The first gap of a non-separable three-dimensional optical lattice, without searching the zone

An atom in the infinite continuum has H = −(∂x² + 1.5∂y² + 2∂z²) + V, of period 2π in each coordinate, with

V = −C₁ − C₂ − 0.8 C₃ + 0.5 C₄ − 0.3 C₅ − 0.6 C₆ + 0.6 C₇
C₁ = cos x
C₂ = cos y
C₃ = cos z
C₄ = cos 2x
C₅ = cos x cos z
C₆ = cos 2y
C₇ = cos y cos z

All quantities are dimensionless, and Eₙ(k) is the nth Bloch level. Bound Δ = min E₂(k) − max E₁(k).

Bounds are rounded outwards (lower ones down, upper ones up). Percentages and bounds on Δ come from the printed numbers.

First compare with separable potentials. For factors in [−1, 1], a product falls short of 1 by at most the sum of their shortfalls, and is at most the mean of their squares. Both bounds are exact at the origin:

−1 + cos x + cos z ≤ C₅ ≤ 1/2 + (1/4) cos 2x + (1/4) cos 2z
−1 + cos y + cos z ≤ C₇ ≤ 1/2 + (1/4) cos 2y + (1/4) cos 2z
V ≥ V₋ = −0.75 − cos x + 0.425 cos 2x − 0.4 cos y − 0.6 cos 2y − 0.2 cos z − 0.075 cos 2z
V ≤ V₊ = 0.6 − 1.3 cos x + 0.5 cos 2x − cos y − 0.45 cos 2y − 1.1 cos z + 0.15 cos 2z

Their bands are sums of one-dimensional bands, whose edges are periodic or antiperiodic levels. Leaving out the constants:

axis | V₋: band 1 starts above | V₋: band 2 starts above | V₊: band 1 ends below
x | −0.328 | 0.464 | −0.462
y | −0.099 | 0.561 | −0.279
z | −0.011 | 0.598 | −0.099

So E₁ ≤ 0.6 − 0.462 − 0.279 − 0.099 = −0.24 and, exciting along z, E₂ ≥ −0.75 − 0.328 − 0.099 + 0.598 = −0.579. These bounds overlap, so they don't decide whether there is a gap.

Next put walls at x, y, z = ±π. Every Bloch state is allowed by free (Neumann) walls, and every state within hard (Dirichlet) walls obeys any Bloch condition. So at all k, E₂ is at least the second free level N₂, and E₁ at most the first hard level D₁. The box's states separate by parity. Term by term V ≥ −(1×1 + 1×1 + 0.8×1 + 0.5×1 + 0.3×1 + 0.6×1 + 0.6×1) = −4.8, and subdividing the cell proves V ≥ v = −2.73.

The factor cosⁿ(x/2) vanishes on the walls, and has ⟨−∂x²⟩ = n²/(8n − 4) and ⟨cos hx⟩ = n!²/[(n − h)!(n + h)!]. The product with n = 2, 2 and 1 has kinetic energy 1/3 + 1/2 + 1/2, and ⟨C₁⟩ = 2/3, ⟨C₂⟩ = 2/3, ⟨C₃⟩ = 1/2, ⟨C₄⟩ = 1/6, ⟨C₅⟩ = 1/3, ⟨C₆⟩ = 1/6 and ⟨C₇⟩ = 1/3. So D₁ ≤ −0.316.

N₂ is the least of the second all-even free level and the other parities' lowest ones.

In large bases of sines and cosines, Ritz's method and a Schur complement, with V ≥ −2.73 on the omitted functions, give:

walls | first function | its energy | lowest level | second level
free | 1 | 0 | [−0.815, −0.814] | [0.772, 0.773]
free | sin(z/2) | 0.9 | [0.051, 0.052] | –
free | sin(y/2) | 0.875 | [0.186, 0.187] | –
free | sin(x/2) | 0.75 | [−0.00900, −0.00899] | –
free | sin(y/2) sin(z/2) | 1.925 | [1.503, 1.504] | –
free | sin(x/2) sin(z/2) | 1.575 | [0.736, 0.737] | –
free | sin(x/2) sin(y/2) | 1.625 | [1.027, 1.028] | –
free | sin(x/2) sin(y/2) sin(z/2) | 2.6 | [2.205, 2.206] | –
hard | cos(x/2) cos(y/2) cos(z/2) | −0.2 | [−0.40255, −0.40254] | –

So N₂ ≥ −0.00900, from the sin(x/2) level, D₁ ≤ −0.40254, and Δ ≥ 0.39354. Conversely, E₂ ≤ −0.00899 at k = (1/2, 0, 0) and E₁ ≥ −0.40255 at (1/2, 1/2, 1/2), so Δ ≤ 0.39356. Reflected in the walls, a box's states are Bloch states, and here the walls lose nothing within the precision. Smaller bases, with at least one function for each level, fall short of that upper bound on Δ as follows.

kinetic energy up to | free functions | N₂ ≥ | D₁ ≤ | Δ ≥ | relative shortfall | time
1 | 9 | −1.62 | −0.19 | −1.43 | 463% | 44 ms
2.5 | 21 | −0.58 | −0.19 | −0.39 | 199% | 0.1 s
5 | 48 | −0.048 | −0.359 | 0.311 | 21% | 76 ms
10 | 115 | −0.010 | −0.388 | 0.378 | 4.0% | 75 ms
20 | 287 | −0.00900 | −0.40253 | 0.39353 | 0.0076% | 51 ms

Moving one pair of walls to 0 and 2π gives N₂ ≥ −0.778 and D₁ ≤ 0.425 for x; N₂ ≥ −0.718 and D₁ ≤ 0.354 for y; N₂ ≥ −0.557 and D₁ ≤ 0.155 for z. Each of these fails to separate the bands.